Raising a lower bound a few Pauli strings at a time: one Cl–O σ bond and four lone pairs of the molecule ClHO₂ (SMILES OOCl)

The molecule ClHO₂ (SMILES OOCl, with its heavy atoms numbered from the left). Bond lengths in Å: O2–Cl 1.72. We keep 10 electrons in 10 localized RHF/def2-SVP orbitals, and freeze the other 24. Filled in the mean field: 1 = s(Cl), 2 = σ(O2–Cl), 3 = p(O2), 4 = p(Cl), 5 = p′(Cl). Empty: 6 = σ*(O2–Cl), 7 = outer π(O2–Cl), 8 = outer d(Cl), 9 = outer d′(Cl), 10 = outer d′′(Cl). Outer orbitals lie beyond the valence shells.

We keep only the states in which each of the orbital pairs (1, 9), (2, 6), (3, 7), (4, 8) and (5, 10) holds one up and one down electron. Each electron is then a qubit, which is 0 in the first orbital of its pair and 1 in the second. Qubits 1, 2, 3, 4 and 5 are the pairs' up electrons, and 6, 7, 8, 9 and 10 their down electrons. Leaving out states can only raise the energy, so a lower bound for these qubits is not one for the whole active space. In Pauli strings, with rounded coefficients in millihartree and without its constant or any very small terms, H is defined as the average of this sum and its image under the exchange of qubits 1 ↔ 6, 2 ↔ 7, 3 ↔ 8, 4 ↔ 9 and 5 ↔ 10:
−11 X1 − 1430 Z1 − 373 X2 − 666 Z2 + 132 X3 − 1368 Z3 + 5 X4 − 1113 Z4 + 3 X5 − 1108 Z5 + 5 X1X2 + 2 X1Z2 − 17 Z1X2 − 6 Z1Z2 + 2 X1Z3 + 8 Z1X3 − 12 Z1Z3 − 4 X1X4 + 8 X1Z4 − 12 Z1Z4 − 4 X1X5 − 4 X1Z5 − 25 Z1Z5 + 58 X1X6 + 8 X1Z6 + 22 Z1Z6 + 3 X1X7 − 11 Z1X7 − 18 Z1Z7 + 10 Z1X8 − 22 Z1Z8 − 5 X1X9 − 5 X1Z9 − 14 Z1Z9 − 136 X2X3 + 133 X2Z3 + 13 Y2Y3 − 18 Z2X3 + 12 Z2Z3 − 2 X2X4 + 19 X2Z4 + 2 Z2Z4 + 17 X2Z5 + 172 X2X7 + 36 X2Z7 + 18 Z2Z7 − 166 X2X8 + 179 X2Z8 − 4 Z2X8 + 21 Z2Z8 − 2 X2X9 + 10 X2Z9 + 2 Z2Z9 − 4 X3Z4 + 10 Z3Z4 − 5 X3Z5 + 19 Z3Z5 + 92 X3X8 − 117 X3Z8 + 73 Z3Z8 − 4 X3Z9 + 14 Z3Z9 + 153 X4X5 − 51 Y4Y5 + 50 Z4Z5 + 92 X4X9 + 16 Z4Z9 − 5 X1X10 − 2 X1Z10 + 9 Z1Z10 + 8 X2Z10 + 103 X4X10 − 17 Z4Z10 + 93 X5X10 + 16 Z5Z10

E₀ is the lowest eigenvalue of this H. Its energy is linear in the moments, the expectation values of Pauli strings. As H is real, we can take the state to be real, so that strings with an odd number of Y's have moment zero. We also average the state over the exchange, so that a string and its image have the same moment. Minimizing ⟨H⟩ over all values of the moments that meet a chosen set of necessary conditions is a semidefinite program, and gives a lower bound (the moment or sum-of-squares hierarchy, or bootstrap).

The conditions that we impose are:
- Box bounds: every moment is within ±1.
- The square O†O has ⟨O†O⟩ ≥ 0 for every real combination O of the operators in a chosen basis, so that their moment matrix ⟨A†B⟩ is positive semidefinite. The basis can hold 1 and any string on one or two qubits, times i if it has an odd number of Y's. Products follow from X² = Y² = Z² = 1, XY = iZ, YZ = iX and ZX = iY. A moment enters the program when it first appears in H or in a condition, so a larger basis can bring new unknowns. So we test a candidate on the known part of its matrix, leaving out the operators whose products with it are new moments.

This H is small enough to diagonalize, so we do that first. To make a trial state, we take the main kets of the exact lowest state, and optimize and round their amplitudes. This trial state, which we don't normalize, gives an upper bound. Its kets give the qubits in order, with Z = 1 on 0 and Z = −1 on 1.
ψ = 500|0000000000⟩ − 61|0100001000⟩ − 21|0001100000⟩ − 21|0000000011⟩ − 20|0001000010⟩ − 20|0000100001⟩ + 18|0010001000⟩ + 18|0100000100⟩ − 16|0010000100⟩ + 15|0110000000⟩ + 15|0000001100⟩ − 10|0000100010⟩ − 10|0001000001⟩ − 9|1000010000⟩ + 5|0010000000⟩ + 5|0000000100⟩ + 3|0101101000⟩ + 3|0110001100⟩ + 3|0100001011⟩ + 2|0110001000⟩ − 2|0110000100⟩ + 2|0100001100⟩ − 2|0010001100⟩ + 2|0101001010⟩ + 2|0100101001⟩ + 2|0001100011⟩ − |0011101000⟩ + |1100011000⟩ − |0101100100⟩ + |0100101010⟩ + |0101001001⟩ − |0010001011⟩
Its energy is U ≈ −5580.575, and its correlation energy, counted from its first ket, is 54. By the gap we mean U minus the lower bound, and by a gain or loss a rise or fall of the lower bound. We also use E₀ to judge our progress and decide when to stop.

We start with these operators in the basis:
Basis: 1
The bound is then −8409.

At each step we look for single operators or small groups that would rule out the current minimizer, and shortlist them, mainly by cheap estimates that use ψ. We try each candidate by solving again, and keep the one that raises the bound most per operator. Those that we show or work through are picked afterwards: the winner, and a sample that favours large gains and violations. Choices are made before rounding, and ties or very near ties are broken arbitrarily. Gains, losses and computed bounds follow from the rounded gaps, so a very small gain or loss shows as zero. Moments, matrix entries, weights and other diagnostics are each rounded from unrounded values, so they can disagree in the last digits, or show as zero when small. Numbers are computed in floating point unless they are called proved. Proved bounds are rounded outwards, and the windows between them come from the printed numbers, as do percentages. By the minimizer we mean the optimal moments, taken near their analytic centre if they aren't unique.

The dual solution is a certificate: it writes ⟨H⟩ as the bound plus nonnegative terms, such as weighted squares. A term's slack is its value in ψ, so the slacks add up to the gap and show where the bound, or ψ, falls short. In a tight certificate, an operator's square can therefore have a large weight only if the operator nearly annihilates ψ. A certificate's split into squares isn't unique, so squares that we quote in different places can come from different splits. In tables, O combines the new operators, and perhaps some already in the basis, so that its square has a negative average at the minimizer.

Step 1. The gap is 2828. We try 12 candidates, and show 9.
Terms with most slack, taking at most one from each block: 373(1 − ⟨X2⟩) has 372; 179(1 + ⟨X2Z8⟩) has 179; 166(1 − ⟨X2X8⟩) has 156.
The off-diagonal moments that lower the minimizer's energy most, relative to ψ, are ⟨X2⟩ = 1 (0.00 in ψ; coefficient −373 in ⟨H⟩, counting every term with this moment), ⟨X2Z8⟩ = −1 (0.00 in ψ; coefficient 179 in ⟨H⟩), ⟨X2X8⟩ = 1 (0.06 in ψ; coefficient −166 in ⟨H⟩) and ⟨X4X5⟩ = −1 (−0.08 in ψ; coefficient 153 in ⟨H⟩).
add | O | ⟨O†O⟩ | in ψ | gain
X2, iY2 | X2 + 0.7 iY2 − 0.7 | −0.82 | 0.62 | 275
X2, X7 | X2 + X7 − 1 | −3.0 | 2.5 | 271
X2, Z7 | X2 + Z7 − 1 | −3.0 | 1.1 | 72
X2, X8 | X2 − X8 − 1 | −3.0 | 2.9 | 258
Z2, Z2X3, Z2Z4 | Z2 + Z2X3 − Z2Z4 − 1 | −8.0 | 2.0 | 48
Z3, Z2Z3, Z3X7 | Z3 − Z2Z3 − Z3X7 − 1 | −8.0 | 2.0 | 454
Z1Z2, Z2X3, Z2Z4 | Z1Z2 + Z2X3 − Z2Z4 − 1 | −8.0 | 2.0 | 19
X2Z3, Z3X7 | X2Z3 + Z3X7 + 1 | −3.0 | 2.5 | 235
Z2X3, Z2Z4, Z2Z6 | Z2X3 − Z2Z4 + Z2Z6 − 1 | −8.0 | 2.0 | 24
We keep Z3, Z2Z3 and Z3X7. To see why Z3 and the constant go together, note that Z3|0000000000⟩ = |0000000000⟩. So this ket of ψ is annihilated by Z3 − 1. Its square averages to 0.013 in ψ, against 1.0 for Z3 alone. The new certificate has Z3 in the square of Z3 − 0.24 Z2Z3 − 0.18 Z3X7 − 0.58, with weight 937, and its cross terms with Z3 supply −342 of the coefficient −373 of ⟨X2⟩ in ⟨H⟩.

Step 2. The gap is 2374. We try 29 candidates, and show 7.
The minimizer has ⟨X2⟩ = 1 (0.00 in ψ; coefficient −373 in ⟨H⟩), ⟨X3⟩ = −1 (0.02 in ψ; coefficient 132 in ⟨H⟩), ⟨X2X3⟩ = 1 (0.05 in ψ; coefficient −136 in ⟨H⟩), ⟨X2X7⟩ = −1 and ⟨X2X8⟩ = 1. For O = X2 + X7 − X8 − 1,
⟨O†O⟩ = 4 + 2⟨X2X7⟩ − 2⟨X2X8⟩ − 4⟨X2⟩ − 2⟨X2X3⟩ + 2⟨X3⟩ = 4.00 − 2.00 − 2.00 − 4.00 − 2.00 − 2.00 = −8.00, against 3.3 in ψ.
Adding X2, X7 and X8 would bring in 4 new moments, and constrain ⟨X2X8⟩, ⟨X3⟩, ⟨X2Z3⟩, ⟨X2X7⟩ and 4 more, whose box-bound terms have slack 156 + 134 + 133 + 132 + 294 = 849. They gain 770, and separately they gain 249, 0 and 234.
Other candidates:
add | O | ⟨O†O⟩ | in ψ | gain
iY3, Z3Z6, Z3Z9 | iY3 − Z2Z3 + Z3Z6 − Z3Z9 | −8.0 | 2.0 | 322
Z8 | Z3 + Z8 − 1 | −3.0 | 1.0 | 146
X1Z3 | Z3 − X1Z3 − 1 | −3.0 | 1.0 | 14
Z3Z4 | Z3 − Z3Z4 − 1 | −3.0 | 1.0 | 44
Z3Z8 | Z3 − Z3Z8 − 1 | −3.0 | 1.0 | 435
Z3Z9 | Z3 − Z3Z9 − 1 | −3.0 | 1.0 | 70
We keep Z3Z8. Note that Z3Z8|0000000000⟩ = Z3|0000000000⟩. So this ket of ψ is annihilated by Z3Z8 − Z3. Its square averages to 0.013 in ψ, against 1.0 for Z3Z8 alone. The new certificate has Z3Z8 in the square of Z3 − 0.58 Z3Z8 − 0.23 Z3X7 − 0.32 + …, with weight 512, and its cross terms with Z3Z8 supply all of the coefficient 133 of ⟨X2Z3⟩ in ⟨H⟩.

Step 3. The gap is 1939. We try 30 candidates, and show 7.
Terms with most slack: 166(1 − ⟨X2X8⟩) has 156; 153(1 + ⟨X4X5⟩) has 141.
Off the diagonal, the energy is lowered most by ⟨X2X8⟩ = 1 (0.06 in ψ; coefficient −166 in ⟨H⟩), ⟨X2⟩ = 0.42 (0.00 in ψ; coefficient −373 in ⟨H⟩), ⟨X4X5⟩ = −1 (−0.08 in ψ; coefficient 153 in ⟨H⟩) and ⟨X3⟩ = −1 (0.02 in ψ; coefficient 132 in ⟨H⟩).
The minimizer has ⟨X2X7⟩ = −1 (−0.24 in ψ; coefficient 172 in ⟨H⟩) and ⟨Z2Z3⟩ = 0.98. For O = Z2Z3 − X2X7 − 1.4,
⟨O†O⟩ = 3.96 − 2.8⟨Z2Z3⟩ + 2.8⟨X2X7⟩ = 3.96 − 2.74 − 2.80 = −1.58, against 0.60 in ψ.
Adding X2X7 would bring in the new moments ⟨X2Z3X7⟩ and ⟨X2Z3X7Z8⟩, and constrain ⟨X2X7⟩, whose box-bound term has slack 132. It gains 116.
Other candidates:
add | O | ⟨O†O⟩ | in ψ | gain
iY3 | iY3 + Z3 − Z2Z3 | −3.0 | 1.1 | 290
Z3Z4 | Z3 − Z2Z3 − Z3Z4 | −3.0 | 1.0 | 65
Z3Z5 | Z3 − Z3Z5 − 1 | −2.9 | 1.0 | 48
Z3X8 | Z3 − Z2Z3 + Z3X8 | −3.0 | 1.1 | 279
Z3Z9 | Z3 − Z2Z3 − Z3Z9 | −3.0 | 1.0 | 76
X5X9, X9X10 | X5X9 + X9X10 + 1 | −3.0 | 2.6 | 164
We keep iY3. The new certificate has iY3 in the square of iY3 − 0.99 Z3X7 + 0.79 Z3 − 0.7 Z3Z8 + …, with weight 84, and its cross terms with iY3 supply all of the coefficient 132 of ⟨X3⟩ in ⟨H⟩.

Step 4. The gap is 1649. We try 30 candidates, and show 10.
(a) The minimizer has ⟨X2X8⟩ = 0.98 (0.06 in ψ; coefficient −166 in ⟨H⟩) and ⟨Z3⟩ = 0.98. For O = Z3 − 0.7 iY3X7 − 0.7,
⟨O†O⟩ = 1.98 − 1.4⟨X2X8⟩ − 1.4⟨Z3⟩ = 1.98 − 1.37 − 1.37 = −0.76, against 0.50 in ψ.
Adding iY3X7 would bring in the new moments ⟨X2Z3X8⟩ and ⟨Z2X3X7⟩. It gains 105.
(b) The minimizer has ⟨X2X3⟩ = 1 (0.05 in ψ; coefficient −136 in ⟨H⟩) and ⟨X2X7⟩ = −1 (−0.24 in ψ; coefficient 172 in ⟨H⟩). For O = iY3 − X2Z3 − Z3X7,
⟨O†O⟩ = 3 − 2⟨X2X3⟩ − 2⟨X2X8⟩ + 2⟨X2X7⟩ = 3.00 − 2.00 − 1.96 − 2.00 = −2.96, against 2.3 in ψ.
Adding X2Z3 would constrain ⟨X2X7⟩ and ⟨X2X3⟩, whose box-bound terms have slack 132 + 130 = 262. It gains 251.
Gains from other candidates: X7 → 113; X1Z3 → 11; iX2Y3 → 124; Z2X3 → 116; Z3Z4 → 67; iZ3Y7 → 154; Z3Z9 → 78; X4X5, Z4Z5 and X4X10 → 251.
We keep X2Z3. The new certificate has X2Z3 in the square of Z3X7 − 0.99 Z3 + 0.88 Z3Z8 + 0.83 X2Z3 − 0.79 iY3 + …, with weight 103, and its cross terms with X2Z3 supply all of the coefficient −136 of ⟨X2X3⟩ in ⟨H⟩.

Step 5. The gap is 1398. We try 29 candidates, and show 10.
Terms with most slack: the square of Z3X7 − 0.96 Z3 + 0.82 X2Z3 − 0.78 iY3 + … with weight 106 has 185; 153(1 + ⟨X4X5⟩) has 141; 103(1 + ⟨X4X10⟩) has 100.
(a) The minimizer has ⟨Z2Z9⟩ = −1 (0.96 in ψ), ⟨Z2⟩ = 1.00 and ⟨Z4⟩ = 1. For O = Z3 − Z2Z3 − Z3Z9,
⟨O†O⟩ = 3 − 2⟨Z2⟩ − 2⟨Z4⟩ + 2⟨Z2Z9⟩ = 3.00 − 2.00 − 2.00 − 2.00 = −3.00, against 1.0 in ψ.
Adding Z3Z9 would constrain ⟨Z3Z9⟩, ⟨Z3Z4⟩, ⟨X2Z4⟩, ⟨X2Z9⟩ and 3 more, whose box-bound terms have slack 28 + 20 + 19 + 10 + 16 = 93. It gains 85.
(b) The minimizer has ⟨X2X8⟩ = 0.65 (0.06 in ψ; coefficient −166 in ⟨H⟩), ⟨X2X7⟩ = −0.64 (−0.24 in ψ; coefficient 172 in ⟨H⟩) and ⟨X2X3⟩ = 0.16. For O = Z3X7 + 0.7 iZ3Y7 − 0.5 iY3 + 0.5 X2Z3,
⟨O†O⟩ = 1.99 − 1.4⟨Z2⟩ − ⟨X2X8⟩ + ⟨X2X7⟩ − 0.5⟨X2X3⟩ = 1.99 − 1.40 − 0.65 − 0.64 − 0.08 = −0.78, against 0.32 in ψ.
Adding iZ3Y7 gains 108.
Gains from other candidates: Z1Z3 → 36; X2Z7 → 60; Z2X7 → 98; Z3Z4 → 85; Z3Z4, Z3Z6 and Z3X8 → 171; X3X8 → 88; iY3X8 → 88; X5X10 and X9X10 → 164.
We keep iZ3Y7. Note that iZ3Y7|0000000000⟩ = −Z3X7|0000000000⟩. So this ket of ψ is annihilated by iZ3Y7 + Z3X7. Its square averages to 0.067 in ψ, against 1.0 for iZ3Y7 alone. The new certificate has iZ3Y7 in the square of Z3X7 + iZ3Y7 − 0.38 Z3 + 0.27 X2Z3 + …, with weight 315.

Step 6. The gap is 1290. We try 29 candidates, and show 11.
(a) The minimizer has ⟨X4X10⟩ = −1 (−0.03 in ψ; coefficient 103 in ⟨H⟩) and ⟨Z5⟩ = 1. For O = Z10 + 0.7 iX4Y10 − 0.7,
⟨O†O⟩ = 1.98 + 1.4⟨X4X10⟩ − 1.4⟨Z5⟩ = 1.98 − 1.40 − 1.40 = −0.82, against 0.54 in ψ.
Adding Z10 and iX4Y10 would bring in 7 new moments, and constrain ⟨X4X10⟩ and ⟨Z5⟩, whose box-bound terms have slack 100 + 8 = 108. They gain 98, though neither helps alone.
(b) The minimizer has ⟨Z4Z5⟩ = −1 (0.99 in ψ), ⟨Z3Z4⟩ = −1 (0.99 in ψ), ⟨Z3Z5⟩ = −1 (0.99 in ψ), ⟨Z3⟩ = 1 and ⟨Z4⟩ = 1. For O = Z3 − Z3Z4 − Z3Z5 − 1,
⟨O†O⟩ = 4 − 2⟨Z4⟩ − 2⟨Z5⟩ − 2⟨Z3⟩ + 2⟨Z4Z5⟩ + 2⟨Z3Z4⟩ + 2⟨Z3Z5⟩ = 4.00 (diagonal) − 12.00 (cross terms) = −8.00, against 4.0 in ψ.
Adding Z3Z4 and Z3Z5 would bring in the new moments ⟨Z2Z5⟩ and ⟨Z3Z10⟩, and constrain ⟨Z4Z5⟩, ⟨Z3Z5⟩, ⟨Z3Z9⟩, ⟨Z3Z4⟩ and 9 more, whose box-bound terms have slack 100 + 38 + 28 + 20 + 83 = 269. They gain 251, and separately they gain 84 and 67.
Gains from other candidates: X3 → 100; Z1Z3, Z3Z4 and Z3Z5 → 288; X2Z8 → 70; Z3Z4 → 84; Z3Z5 → 67; Z3X6 → 11; X3X8 → 87; Y3Y8 → 87; Z3Z9 → 84.
We keep Z3Z4 and Z3Z5. Note that Z3Z4|0000000000⟩ = Z3|0000000000⟩. So this ket of ψ is annihilated by Z3Z4 − Z3. Its square averages to 0.015 in ψ, against 1.0 for Z3Z4 alone. The new certificate has Z3Z4 in the square of Z3 − 0.93 Z3Z4 − 0.04 Z3Z5 − 0.017 X2Z3 + …, with weight 597, and its cross terms with Z3Z4 supply all of the coefficient 19 of ⟨X2Z4⟩ in ⟨H⟩.

Step 7. The gap is 1039. We try 29 candidates, and show 10.
Terms with most slack: 153(1 + ⟨X4X5⟩) has 141; 103(1 + ⟨X4X10⟩) has 100; the square of Z3 − 0.89 X2Z3 + 0.88 iY3 − 0.8 Z3Z8 + … with weight 79 has 95.
(a) The minimizer has ⟨Z1Z10⟩ = −1 (0.99 in ψ), ⟨Z1Z9⟩ = 1 and ⟨Z4Z5⟩ = 1. For O = Z3Z4 − Z3Z5 − Z3Z6,
⟨O†O⟩ = 3 − 2⟨Z4Z5⟩ − 2⟨Z1Z9⟩ + 2⟨Z1Z10⟩ = 3.00 − 2.00 − 2.00 − 2.00 = −3.00, against 1.0 in ψ.
Adding Z3Z6 would constrain ⟨Z1Z10⟩, ⟨Z1X2⟩, ⟨Z1X7⟩ and ⟨Z1X8⟩, whose box-bound terms have slack 18 + 17 + 11 + 10 = 56. It gains 57.
(b) The minimizer has ⟨X4X5⟩ = −1 (−0.08 in ψ; coefficient 153 in ⟨H⟩) and ⟨Z3Z5⟩ = 1.00. For O = Z3Z5 − X4X5 − 1.4,
⟨O†O⟩ = 3.96 − 2.8⟨Z3Z5⟩ + 2.8⟨X4X5⟩ = 3.96 − 2.80 − 2.80 = −1.64, against 1.0 in ψ.
Adding X4X5 would bring in 5 new moments, and constrain ⟨X4X5⟩, whose box-bound term has slack 141. It gains 135.
Gains from other candidates: X3 → 101; Z6 and Z1Z6 → 44; Z1Z3 → 37; Z1X7, Z6X7 and X7X8 → 129; Z3X8 → 111; Z3Z9 → 40; X4X9 → 84; Z4Z9 → 32.
We keep X4X5. The new certificate has X4X5 in the square of Z3Z4 + 0.96 Z3Z5 − 0.47 X4X5 − 2.01 + …, with weight 82, and its cross terms with X4X5 supply all of the coefficient 153 of ⟨X4X5⟩ in ⟨H⟩.

Step 8. The gap is 904. We try 29 candidates, and show 9.
Off the diagonal, the energy is lowered most by ⟨X2X3⟩ = 0.98 (0.05 in ψ; coefficient −136 in ⟨H⟩), ⟨X4X10⟩ = −1 (−0.03 in ψ; coefficient 103 in ⟨H⟩) and ⟨X3X8⟩ = −1 (−0.06 in ψ; coefficient 92 in ⟨H⟩).
add | O | ⟨O†O⟩ | in ψ | gain
Z1, Z1Z6 | Z1 − Z1Z6 − 1 | −3.0 | 1.0 | 44
X1Z3 | X1Z3 + Z3Z4 − Z3Z5 | −3.0 | 1.0 | 29
Z3X6 | Z3Z5 − Z3X6 − Z3Z8 | −3.0 | 1.0 | 11
Z3Z6 | Z3Z4 − Z3Z5 − Z3Z6 | −3.0 | 1.0 | 57
Y4Y5 | Z3Z4 + Y4Y5 − 1.4 | −1.6 | 1.0 | 38
X4X9 | X4X9 + 0.8 X4X5 + 0.8 | −1.2 | 2.0 | 107
X4X10 | X4X10 + 0.8 X4X5 + 0.8 | −1.2 | 2.0 | 119
X5X9 | X5X9 + 0.8 X4X5 + 0.8 | −1.2 | 2.0 | 119
X5X10 | X5X10 + 0.8 X4X5 + 0.8 | −1.2 | 2.0 | 108
We keep X4X10.

Step 9. The gap is 785. We try 29 candidates, and show 7.
add | O | ⟨O†O⟩ | in ψ | gain
X3 | iY3 + 0.7 X3 − 0.7 X2Z3 | −0.81 | 0.52 | 94
Z3Z6 | Z3Z4 − Z3Z5 − Z3Z6 | −3.0 | 1.0 | 57
X3X8 | Z3 − X3X8 − 1.4 | −1.6 | 1.0 | 84
Z3X8 | Z3X8 + 0.6 iY3 − 0.6 Z2Z3 − 0.6 Z3X7 | −1.6 | 1.9 | 111
Z3Z9 | Z3Z4 − Z3Z5 + Z3Z9 | −3.0 | 1.0 | 40
Y4Y5 | X4X5 + Y4Y5 + 0.7 X4X10 − 0.6 | −1.7 | 0.78 | 100
X4X9 | Z3Z4 − X4X9 − 1.4 | −1.6 | 1.0 | 83
We keep Z3X8. The new certificate has Z3X8 in the square of Z3X7 − 0.97 Z3 + 0.96 iZ3Y7 − 0.87 Z3X8 + …, with weight 57, and its cross terms with Z3X8 supply −99 of the coefficient −136 of ⟨X2X3⟩ in ⟨H⟩.

Step 10. The gap is 674. We try 30 candidates, and show 9.
Terms with most slack: the square of iY3 + 0.94 X4X5 + 0.85 X4X10 + 1.26 + … with weight 30 has 85; 92(1 + ⟨X4X9⟩) has 85; 58(1 + ⟨X1X6⟩) has 56.
(a) The minimizer has ⟨X5X10⟩ = −1 (−0.08 in ψ; coefficient 93 in ⟨H⟩), ⟨Y4Y5⟩ = 1 (0.09 in ψ; coefficient −51 in ⟨H⟩), ⟨X4X5⟩ = −0.07, ⟨Z4Z5⟩ = 1.00 and ⟨X4X10⟩ = 0.07. For O = X4X5 + Y4Y5 + 0.6 X4X10 − 0.6,
⟨O†O⟩ = 2.72 − 2⟨Z4Z5⟩ + 1.2⟨X5X10⟩ − 1.2⟨X4X5⟩ − 1.2⟨Y4Y5⟩ − 0.72⟨X4X10⟩ = 2.72 − 2.00 − 1.20 + 0.08 − 1.20 − 0.05 = −1.65, against 0.66 in ψ.
Adding Y4Y5 would bring in 6 new moments, and constrain ⟨Y4Y5⟩, whose box-bound term has slack 47. It gains 101.
(b) The minimizer has ⟨X1Z4⟩ = −1 (0.00 in ψ; coefficient 8 in ⟨H⟩) and ⟨X1Z5⟩ = 1 (0.00 in ψ; coefficient −4 in ⟨H⟩). For O = X1Z3 + Z3Z4 − Z3Z5,
⟨O†O⟩ = 3 + 2⟨X1Z4⟩ − 2⟨X1Z5⟩ − 2⟨Z4Z5⟩ = 3.00 − 2.00 − 2.00 − 2.00 = −3.00, against 1.0 in ψ.
Adding X1Z3 would bring in 5 new moments, and constrain ⟨X1⟩, ⟨X1Z4⟩, ⟨X1X2⟩, ⟨X1Z5⟩ and 3 more, whose box-bound terms have slack 11 + 8 + 5 + 4 + 7 = 35. It gains 30.
Gains from other candidates: X3 → 83; Z4 and Z9 → 33; X3Z5 → 77; Z3Z6 → 66; Y3Y8 → 66; Z4X8 → 64; X4X9 → 83.
We keep Y4Y5. Note that Y4Y5|0000000000⟩ = −X4X5|0000000000⟩. So this ket of ψ is annihilated by Y4Y5 + X4X5. Its square averages to 0.016 in ψ, against 1.0 for Y4Y5 alone. The new certificate has Y4Y5 in the square of Y4Y5 + 0.97 X4X5 + 0.75 Z3Z5 − 0.15 + …, with weight 171, and its cross terms with Y4Y5 supply all of the coefficient −51 of ⟨Y4Y5⟩ in ⟨H⟩.

Step 11. The gap is 573. We try 29 candidates, and show 11.
(a) The minimizer has ⟨X4X9⟩ = −1 (−0.08 in ψ; coefficient 92 in ⟨H⟩) and ⟨Z3Z4⟩ = 0.94. For O = X4X9 − 0.9 Z3Z4 + 1.4,
⟨O†O⟩ = 3.77 + 2.8⟨X4X9⟩ − 2.52⟨Z3Z4⟩ = 3.77 − 2.80 − 2.37 = −1.40, against 1.1 in ψ.
Adding X4X9 would bring in 7 new moments, and constrain ⟨X4X9⟩, whose box-bound term has slack 85. It gains 87.
(b) The minimizer has ⟨Z4Z5⟩ = 0.99. For O = X4X5 + 0.7 Y4Y5 + 0.7 X5X9,
⟨O†O⟩ = 1.98 − 1.4⟨Z4Z5⟩ + 1.4⟨X4X9⟩ = 1.98 − 1.39 − 1.40 = −0.81, against 0.48 in ψ.
Adding X5X9 would bring in 7 new moments, and constrain ⟨X4X9⟩, whose box-bound term has slack 85. It gains 72.
Gains from other candidates: Z1 and Z6 → 45; X1Z3 → 30; Z1X3 → 19; X3Z6 → 29; Z3X6 → 12; Z3Z6 → 67; iY3X8 → 59; X3Z10 → 58; Z3Z10 → 33.
We keep X4X9. The new certificate has X4X9 in the square of Z3Z4 − 0.59 X4X5 − 0.26 X4X9 − 1.06 + …, with weight 164, and its cross terms with X4X9 supply all of the coefficient 92 of ⟨X4X9⟩ in ⟨H⟩.

Step 12. The gap is 486. We try 30 candidates, and show 11.
Terms with most slack: the square of iY3 + 0.88 Z3X8 − 0.81 Z3X7 − 0.78 iZ3Y7 + … with weight 53 has 80; 58(1 + ⟨X1X6⟩) has 56.
(a) The minimizer has ⟨Z5Z10⟩ = −1 (0.99 in ψ), ⟨Z3Z5⟩ = 0.96 and ⟨Z3Z10⟩ = 0.98. For O = Z3Z5 − Z5Z10 − 1,
⟨O†O⟩ = 3 − 2⟨Z3Z10⟩ − 2⟨Z3Z5⟩ + 2⟨Z5Z10⟩ = 3.00 − 1.96 − 1.92 − 2.00 = −2.88, against 1.0 in ψ.
Adding Z5Z10 would bring in 8 new moments, and constrain ⟨Z5Z10⟩, whose box-bound term has slack 32. It gains 32.
(b) The minimizer has ⟨X3X8⟩ = −0.98 (−0.06 in ψ; coefficient 92 in ⟨H⟩) and ⟨Z3⟩ = 0.98. For O = iY3 + 0.7 X3 + 0.7 Z3X8,
⟨O†O⟩ = 1.98 − 1.4⟨Z3⟩ + 1.4⟨X3X8⟩ = 1.98 − 1.37 − 1.37 = −0.76, against 0.51 in ψ.
Adding X3 would bring in 5 new moments. It gains 68.
Gains from other candidates: Z1 and Z6 → 45; X1Z3 → 30; Z2Z7 → 32; X3Z5 → 60; Z3Z6 → 67; iY3X8 → 60; Y3Y8 → 55; iY3Z8 → 59; Z3Z10 → 32.
We keep X3. The new certificate has X3 in the square of iY3 + 0.97 X3 + 0.46 Z3 − 0.24 + …, with weight 176.

Step 13. The gap is 418. We try 29 candidates, and show 8.
Off the diagonal, the energy is lowered most by ⟨X1X6⟩ = −1 (−0.04 in ψ; coefficient 58 in ⟨H⟩), ⟨X4X5⟩ = −0.32 (−0.08 in ψ; coefficient 153 in ⟨H⟩) and ⟨Z1X2⟩ = 1 (0.00 in ψ; coefficient −17 in ⟨H⟩).
add | O | ⟨O†O⟩ | in ψ | gain
Z1, Z6, X7 | Z1 + Z6 + 0.8 X3 − 0.8 X7 | −5.3 | 5.3 | 92
X8 | Z3X8 − 0.8 X8 − 0.7 X4X9 | −0.65 | 0.54 | 0
X1Z3 | Z3 − X1Z3 − Z3Z4 | −3.0 | 1.0 | 29
Z1Z3, Z3Z6, Z3Z9 | Z1Z3 − Z2Z3 + Z3Z6 − Z3Z9 | −8.0 | 0.09 | 149
X3Z6 | X3Z6 − 0.7 X3 + 0.7 | −0.86 | 0.59 | 11
iY3Z6 | iY3Z6 − 0.7 iY3 + 0.7 Z3 | −0.86 | 0.59 | 11
Z3Z6 | Z3Z5 + Z3Z6 − 0.6 Z3Z8 − 0.6 | −3.4 | 0.67 | 67
Z4Z9 | Z3Z4 − Z4Z9 − 1 | −2.8 | 1.0 | 30
We keep Z3Z6.

Step 14. The gap is 351. We try 29 candidates, and show 9.
add | O | ⟨O†O⟩ | in ψ | gain
X4, X1X4, X4X6 | X4 − X1X4 − X4X6 + 1 | −8.0 | 3.9 | 37
X1X3 | X3 + iY3 − X1X3 | −2.9 | 1.0 | 4
X1Z3 | Z3 − X1Z3 − Z3Z6 | −3.0 | 1.0 | 36
Z1Z3 | Z3 − Z1Z3 − Z3Z6 | −3.0 | 1.0 | 45
X1X6 | X1X6 − Z3Z6 + 1.4 | −1.5 | 1.1 | 40
Y2Y3 | Y2Y3 − Z3Z6 + 1.4 | −1.5 | 1.0 | 13
iZ3Y6 | Z3Z6 − 0.7 Z3 − 0.7 iZ3Y6 | −0.82 | 0.58 | 11
Z3Z9 | Z3Z4 − Z3Z6 + Z3Z9 | −3.0 | 1.0 | 37
Z5Z10 | Z3Z5 − Z5Z10 − 1 | −2.8 | 1.0 | 31
We keep Z1Z3.

Step 15. The gap is 306. We try 29 candidates, and show 10.
Terms with most slack: 58(1 + ⟨X1X6⟩) has 56; 18(1 + ⟨Z2Z7⟩) has 36; the square of Z3 − 0.25 X4X5 − 0.13 X4X9 − 0.99 + … with weight 388 has 35.
Off the diagonal, the energy is lowered most by ⟨X1X6⟩ = −1 (−0.04 in ψ; coefficient 58 in ⟨H⟩), ⟨X4X5⟩ = −0.31 (−0.08 in ψ; coefficient 153 in ⟨H⟩), ⟨X3X8⟩ = −0.22 (−0.06 in ψ; coefficient 92 in ⟨H⟩) and ⟨X4X9⟩ = −0.23 (−0.08 in ψ; coefficient 92 in ⟨H⟩).
add | O | ⟨O†O⟩ | in ψ | gain
Z2, Z7 | Z2 + Z7 − 1 | −2.8 | 1.1 | 34
Z4, Z9 | Z4 + Z9 − 1 | −2.9 | 1.0 | 56
X1Z3 | Z3 − X1Z3 − Z3Z6 | −3.0 | 1.0 | 37
X1X6 | X1X6 − Z3Z6 + 1.4 | −1.5 | 1.1 | 41
Z2Z7 | Z2Z3 − Z2Z7 − 1 | −2.7 | 1.1 | 29
Z3X6 | Z3 − Z1Z3 − Z3X6 | −3.0 | 1.0 | 33
Z3Z7 | Z3Z4 + Z3Z7 − Z3Z8 | −2.9 | 1.0 | 37
Z3Z9 | Z3Z4 − Z3Z5 + Z3Z9 | −3.0 | 1.0 | 37
Z3Z10 | Z3 − Z3Z5 − Z3Z10 | −3.0 | 1.0 | 32
Z5Z6, Z6Z10 | Z5Z6 + Z6Z10 − 1 | −3.0 | 1.0 | 43
We keep X1X6. The new certificate has X1X6 in the square of Z3Z6 + 0.77 Z1Z3 − 0.59 X1X6 − 1.87 + …, with weight 26, and its cross terms with X1X6 supply all of the coefficient 58 of ⟨X1X6⟩ in ⟨H⟩.

Step 16. The gap is 265.3. We try 31 candidates, and show 6.
add | O | ⟨O†O⟩ | in ψ | gain
X1 | X1 + Z3 − 1 | −2.9 | 1.0 | 12.8
Z2, Z7 | Z2 + Z7 − 1 | −2.8 | 1.1 | 34.2
X1Z3 | Z3 − X1Z3 − Z3Z6 | −3.0 | 1.0 | 37.9
Z3X6 | Z3 − Z1Z3 − Z3X6 | −3.0 | 1.0 | 33.7
iZ3Y8 | iZ3Y7 + 0.7 Z3X7 + 0.7 iZ3Y8 | −0.76 | 0.53 | 11.8
Z3Z9 | Z3Z4 − Z3Z5 + Z3Z9 | −3.0 | 1.0 | 37.0
We keep X1Z3.

Steps 17 to 28, showing only what we keep:
step | gap | add | O | ⟨O†O⟩ | in ψ | gain
17 | 227.4 | Z3Z9 | Z3Z4 − Z3Z5 + Z3Z9 | −3.0 | 1.0 | 42.6
18 | 184.8 | iX4Y5 | Y4Y5 + 0.7 X1X6 − 0.7 iX4Y5 | −0.69 | 0.59 | 42.1
19 | 142.7 | Z3Z10 | Z3 − Z3Z5 − Z3Z10 | −3.0 | 1.0 | 35.3
20 | 107.4 | Z3Z7 | Z1Z3 − Z2Z3 − Z3Z7 | −2.9 | 1.1 | 33.8
21 | 73.6 | iY2 | iY3 + 0.7 iY2 + 0.7 X3 | −0.78 | 0.49 | 14.6
22 | 59.0 | X4X6 | X4X6 − 0.6 X4X5 − 0.6 X4X9 − 0.6 | −1.8 | 1.9 | 14.3
23 | 44.7 | iX4Y9 | X4X9 − 0.7 X1X6 + 0.7 iX4Y9 | −0.79 | 0.59 | 14.9
24 | 29.80 | Z3X4 | Z3X4 + 0.6 Z3 − 0.6 X2Z3 − 0.6 Z3X7 | −1.7 | 1.9 | 8.70
25 | 21.10 | Z6 | Z6 − 0.2 X1X6 − 1 | −0.031 | 0.027 | 7.61
26 | 13.49 | iX4Y10 | X4X10 − 0.7 X4X6 + 0.7 iX4Y10 | −0.74 | 0.59 | 3.52
27 | 9.97 | X4Z10 | iX4Y10 + 0.7 X4X10 + 0.7 X4Z10 | −0.81 | 0.59 | 3.05
28 | 6.92 | Y2Y7 | Z3 − 0.5 Z2Z3 − 0.5 Z3Z7 − 0.3 Y2Y7 | −0.066 | 0.010 | 1.90

With 31 operators added, the bound is −5585.60 and the gap is 5.02. We stop here to keep the program small.

To see which of the first 18 choices still matter, we take each out of the final basis in turn:
operators | gain when added | loss if removed now
Z3, Z2Z3, Z3X7 | 454 | 1026
Z3Z8 | 435 | 152.4
iY3 | 290 | 145.6
X2Z3 | 251 | 168.9
iZ3Y7 | 108 | 35.3
Z3Z4, Z3Z5 | 251 | 73.7
X4X5 | 135 | 96.1
X4X10 | 119 | 94.5
Z3X8 | 111 | 92.0
Y4Y5 | 101 | 0.27
X4X9 | 87 | 93.1
X3 | 68 | 85.1
Z3Z6 | 67 | 52.1
Z1Z3 | 45 | 44.9
X1X6 | 41 | 56.5
X1Z3 | 37.9 | 48.3
Z3Z9 | 42.6 | 36.8
iX4Y5 | 42.1 | 3.49

A cheaper search takes the candidate with the highest score per operator at each step, without trying the others. Let −v be the lowest eigenvalue that the candidate's block would have at the minimizer, and s the average in ψ of that eigenvector's square. From the same start, each score picks up to 13 operators, and stops sooner if it finds no candidate that fits. These are its picks, and the gap after each:
By the violation v: X1, X2 and X4 → 2809; X7 → 2533; Z5 → 2495; Z6 → 2450; Z4 → 2299; Z3 → 1840; X3 → 1456; Z9 → 1387; Z2 → 1298; Z8 → 995; Z1 → 943.
By the relative violation v/(v + s): Z1 and Z10 → 2810; Z8 → 2772; Z4 → 2744; Z6 → 2700; Z3 → 2534; Z5 → 2402; Z9 → 2370; X2 → 1651; Z1Z3 → 1651; X2Z8 → 1638; Z1Z2 → 1588; X2Z3 → 1581.
By their product v²/(v + s): Z2, Z2X3 and Z2Z4 → 2780; Z2X7 and Z2X8 → 2323; Z1Z2 → 2296; Z2Z8 → 1849; Z2Z9 → 1756; Z2Z3 → 1315; Z2Z5 → 1164; Z2Z6 → 1089; X1Z2 → 1048; Z2Z10 → 993.
The search above left 573 after 13 operators.

The sum-of-squares certificate for the conditions that we chose, rounded to rational numbers and verified in exact arithmetic, proves E₀ ≥ −5585.60. These are some of its main squares:
weight | operator | slack
582 | Z6 − 0.05 X1X6 + 0.03 Z3Z6 − 1.04 + … | 0.1
507 | Z3 − 0.28 Z3Z4 − 0.28 Z3X7 − 0.24 iZ3Y7 + … | 0.8
484 | iY3 + 0.99 X3 − 0.09 Z3X7 + 0.09 Z3X8 + … | 0.6
483 | iX4Y5 + 0.87 X4X5 − 0.13 Y4Y5 + 0.1 + … | 0.2
357 | X4X9 + 0.99 iX4Y9 + 0.06 X4X10 + 0.11 + … | 0.1
253 | Z3X7 + 0.97 iZ3Y7 + 0.27 X2Z3 + 0.17 + … | 0.4

With the trial state, we have proved −5585.60 ≤ E₀ ≤ −5580.57, a window of 5.03, or 9.3% of ψ's correlation energy. Our earlier diagonalization gave E₀ ≈ −5580.84, so the lower bound is off by 4.76 and the upper by 0.27.